Electron capture from hydrogen (n = 2) into Al¹²⁺ (n = 18)

An electron in ℝ³ has H = −½Δ − 13/r_A − 1/r_B in atomic units, with A and B fixed R apart. In ξ = (r_A+r_B)/R and η = (r_B−r_A)/R, the level 18vσ of AlH¹³⁺ has axial angular momentum m = 0, one node in ξ and 16 nodes in η, and 19wσ has one more in η (the names are those of the united atom). How close do their energies E come for 70 ≤ R ≤ 100?

Bounds are rounded outwards (lower ones down, upper ones up). Percentages and the tables' bounds on the gap come from the printed numbers.

A's n = 18 parabolic state with n₁ = 1, n₂ = 16 has E ≈ −0.2608 − 1/R − 405/(13R²) − 984.5/R³, and B's n = 2 state with n₂ = 0 has E ≈ −1/8 − 13/R + 39/R² − 78/R³. To order 1/R these uncertified curves meet at 12/(11/81) = 88.4, and with all their terms at 81.0. Their combinations have 16 + 0 = 16 or 17 nodes in η.

With E = −2p²/R², 2r_Ar_B(H−E) is the sum of X = −∂(ξ²−1)∂ + p²(ξ²−1) − 14Rξ on ξ > 1 and Y = −∂(1−η²)∂ + p²(1−η²) − 12Rη on |η| < 1. Both levels use X's second eigenvalue α, with Y's 17th or 18th β. Those never coincide, so 18vσ and 19wσ can't cross. As α + β grows with p and vanishes at a level, the level is above a trial energy exactly when α + β > 0 there. On Laguerre and Legendre series, X and Y are diagonal plus a sum of squares. Dropping the squares beyond a cut gives exact floors under α and β, and zeroing the coefficients beyond it gives ceilings.
At R = 80.313 and p = 30.11738, 18vσ has α ≤ −1003.36367 and β ≤ 1003.36354, so α + β ≤ −0.00013, and 19wσ has α ≥ −1003.3637 and β ≥ 1003.3641, so α + β ≥ 0.0004. In Y, 907.1(1−η²) − 963.8η crests at η = −0.53 with the value 1163.1, 159.7 above 18vσ's β ≈ 1003.4, so the electron has to tunnel from B to A.

At 80.313, cuts at N Laguerre and L Legendre terms give:
N | L | 18vσ | 19wσ | apart by at least | time
5 | 46 | [−0.2844, −0.2812] | [−0.2816, −0.2801] | overlap | 50 ms
5 | 50 | [−0.28153, −0.28124] | [−0.28138, −0.28122] | overlap | 60 ms
6 | 54 | [−0.2812542, −0.2812500] | [−0.2812512, −0.2812496] | overlap | 60 ms
7 | 54 | [−0.28125041, −0.28125017] | [−0.28124996, −0.28124976] | 0.00000021 | 50 ms
7 | 58 | [−0.281250256, −0.281250209] | [−0.281249848, −0.281249806] | 0.000000361 | 60 ms
8 | 58 | [−0.281250213, −0.281250211] | [−0.281249810, −0.281249809] | 0.000000401 | 60 ms

From 70 to 100 the two trade places. The last column has each one's probability (uncertified) of being on B's side of the crest in Y's potential.
R | 18vσ | 19wσ | gap ≤ | on B
70 | [−0.304, −0.303] | [−0.287, −0.286] | 0.018 | >0.99, <0.01
80.3125 | [−0.28125101, −0.28125100] | [−0.28125017, −0.28125016] | 8.5×10⁻⁷ | 0.94, 0.06
80.3128 | [−0.28125050, −0.28125049] | [−0.28124999, −0.28124998] | 5.2×10⁻⁷ | 0.80, 0.20
80.313 | [−0.2812502118, −0.2812502117] | [−0.2812498092, −0.2812498091] | 4.03×10⁻⁷ | 0.52, 0.48
80.3132 | [−0.28125003, −0.28125002] | [−0.28124954, −0.28124953] | 5.0×10⁻⁷ | 0.22, 0.78
80.3135 | [−0.28124985, −0.28124984] | [−0.28124903, −0.28124902] | 8.3×10⁻⁷ | 0.06, 0.94
100 | [−0.276, −0.275] | [−0.252, −0.251] | 0.025 | <0.01, >0.99

A table says nothing between its rows, but the product RE falls as R grows, by the virial theorem. So on a stretch [x, y] the gap is at least (y × 19wσ's floor at y − x × 18vσ's ceiling at x)/y. For instance,
on [92.5, 100], (92.5×0.277 − 100×0.252)/100 ≥ 0.00422;
on [87.9, 92.5], (87.9×0.278 − 92.5×0.262)/92.5 ≥ 0.00217;
on [85.1, 87.9], (85.1×0.279 − 87.9×0.269)/87.9 ≥ 0.00111;
on [80.313023, 80.313074], (80.313023×0.28125018 − 80.313074×0.28124972)/80.313074 ≥ 2.81×10⁻⁷;
on [80.312972, 80.313023], (80.312972×0.28125024 − 80.313023×0.28124979)/80.313023 ≥ 2.71×10⁻⁷;
on [80.312917, 80.312972], (80.312917×0.28125031 − 80.312972×0.28124984)/80.312972 ≥ 2.77×10⁻⁷;
on [70.1, 74.3], (70.1×0.3032 − 74.3×0.2842)/74.3 ≥ 0.00186;
on [70, 70.1], (70×0.303 − 70.1×0.287)/70.1 ≥ 0.0155.
55 stretches prove a gap of at least 2.50×10⁻⁷, 73 stretches (4.4 s) prove 3.70×10⁻⁷, and 109 stretches (6.7 s) prove 3.95×10⁻⁷. So the least gap is in [3.95×10⁻⁷, 4.03×10⁻⁷], which fixes it to 2.0%; its top end is 0.00032% of hydrogen's n = 2 binding energy.

The slopes of the two series differ by 12/R² − 140/R³ − 2719/R⁴ = 0.00153 at R = 80.3. With that, Landau–Zener theory (no bound) gives even odds of capture in one passage at the radial speed π(4.03×10⁻⁷)²/(2 ln 2 × 0.00153) = 2.4×10⁻¹⁰.